The Hartree–Fock weight in 4-hydroxybenzaldehyde, from energy moments

4-Hydroxybenzaldehyde, C₇H₆O₂, has the SMILES O=Cc1ccc(O)cc1, whose order numbers its heavy atoms. It is held planar, with these (y, z) in Å: O1 (0.53, 3.41), C2 (−0.37, 2.59), C3 (−0.19, 1.13), C4 (−1.30, 0.27), C5 (−1.14, −1.11), C6 (0.15, −1.65), O7 (0.26, −3.00), C8 (1.27, −0.80), C9 (1.10, 0.57), H on O7 (1.20, −3.25). The other hydrogens lie on the outer bisectors, with C–H = 1.09 Å. Ĥ is the Coulomb Hamiltonian of 8 of its 10 valence π electrons (56 electrons in all are frozen) in 8 orbitals: π₂² π₃² π₄² π₅² of Hartree–Fock (RHF) in 6-31G, and the 4 virtual π combinations closest to the STO-3G space. Its rounded integrals define a finite-basis problem, not the continuum one. Energies are in mEh, with totals counted from E(RHF) = −418.118 Eh. The Fock levels are π₂ −549 (34% on O1), π₃ −484 (23% on O1), π₄ −366 (30% on C8), π₅ −333 (30% on C3), π₆ 146 (23% on C2), π₇ 212 (28% on C9), π₈ 289 (33% on C2) and π₉ 450 (22% on C3). Percentages are uncertified weights of orbitals on atoms and, below, of vectors in excitations i → a of the RHF determinant (only the largest are listed).

ψ is the lowest of 1764 ¹A′ states (in Cs), with energy E₀. Bound w = |⟨Φ|ψ⟩|², for the RHF determinant Φ, from its Lanczos coefficients a_k (diagonal) and b_k, which encode its energy moments, and a sharp floor under the second level. Bounds are rounded outwards. Widths are taken from the printed bounds; other table entries, intermediate steps and diagnostics use unrounded values.

As exceptions, (V/D)², the share of the variance and the share of the slack come from the printed numbers.

The second ¹A′ level (37% π₅ → π₇), rounded down, is β = 142. A verified Cholesky factorization of Ĥ − β plus a rank-one term proves that only ψ lies below it (this step needs the whole matrix, and is not timed below). So w is Φ's whole weight below 142. These are the heaviest excitations in ψ, each with the norm V and mean energy D of its part of ĤΦ, and the first-order weight (V/D)² (all uncertified):
excitation | coupling V | energy D | (V/D)² | weight in ψ
π₄² → π₇² | 81 | 670 | 0.015 | 0.015
π₄ π₅ → π₆ π₇ | 72 | 693 | 0.011 | 0.014
π₅² → π₆² | 50 | 615 | 0.0066 | 0.0081
π₂ π₃ → π₆ π₈ | 79 | 1242 | 0.0040 | 0.0076
π₄ π₅ → π₇ π₈ | 58 | 797 | 0.0053 | 0.0067

Their V² make up 33% of the variance, b₁² = 269.45². With a₁ = 0, Cantelli's inequality gives w ≥ 142²/(142² + 269.45²) ≈ 0.217. Next, a₂ = 865.03, so the Ritz values are 432.515 ∓ √(432.515² + 269.45²) = −77.07 and 942.10. As E₀ is below the first, averaging (Ĥ − 942.10)² in Φ gives w ≤ (269.45² + 942.10²)/1019.17² ≈ 0.925 (Gauss). For the other side, the pivots of the Lanczos matrix minus β start from d₁ = −142, with d₂ = 865.03 − 142 + 269.45²/142 = 1234.3. Closing the chain with a* = β + b₂²/d₂ = 142 + 425.66²/1234.3 = 288.8 makes β an eigenvalue, with the levels −129.4, 142 and 1141.2 (Gauss–Radau) and the lowest eigenvector (1, −0.4802, 0.4888). No spectrum with these moments has less weight below β (Chebyshev–Markov–Stieltjes), so w ≥ 1/(1 + 0.4802² + 0.4888²) ≈ 0.680.

Repeating this for 10 steps (14 ms to find a_k and b_k), the lowest levels also enclose E₀ (Lehmann, Ritz). The last column uses the uncertified w = 0.8768:
k | a_k | b_k | d_k | a* | E₀ ≥ | E₀ ≤ | w ≥ | w ≤ | width/(1 − w)
1 | 0 | 269 | −142 | −369 | −511.3 | 0 | 0.217 | 1 | 6.4
2 | 865 | 426 | 1234 | 289 | −129.4 | −77.0 | 0.680 | 0.925 | 2.0
3 | 1366 | 686 | 1077 | 578 | −99.5 | −87.6 | 0.819 | 0.897 | 0.63
4 | 1600 | 796 | 1021 | 762 | −94.1 | −90.5 | 0.856 | 0.885 | 0.24
5 | 2020 | 940 | 1257 | 845 | −92.5 | −91.3 | 0.869 | 0.881 | 0.097
6 | 2206 | 920 | 1361 | 764 | −91.96 | −91.62 | 0.8745 | 0.8783 | 0.031
7 | 1776 | 938 | 1013 | 1010 | −91.84 | −91.71 | 0.8759 | 0.8775 | 0.013
8 | 1932 | 931 | 922 | 1082 | −91.801 | −91.755 | 0.87637 | 0.87704 | 0.0054
9 | 2283 | 922 | 1201 | 850 | −91.785 | −91.769 | 0.87660 | 0.87686 | 0.0021
10 | 2433 | 1143 | 1583 | 967 | −91.7784 | −91.7731 | 0.876712 | 0.876806 | 0.00076

At k = 3, 74% of the slack is in the lower bound, whose spectrum puts 0.11 at 142. The true second level has 5.8×10⁻⁶, and the heaviest excited levels have 0.0075 at 221 (75% π₅ → π₆), 0.0075 at 250 (20% π₃ → π₆) and 0.023 at 435 (17% π₄ π₅ → π₆ π₇), uncertified. Lowering β to 25 or −45 would leave w ≥ 0.672 or 0.273. Knowing E₀ = −91.77 would give Eckart's w ≥ 142/233.77 ≈ 0.607, and Gordon's w ≤ 1/(1 + (91.77/269.45)²) ≈ 0.897, and then [0.842, 0.883] at k = 2, [0.868, 0.879] at k = 3 and [0.8743, 0.8774] at k = 4.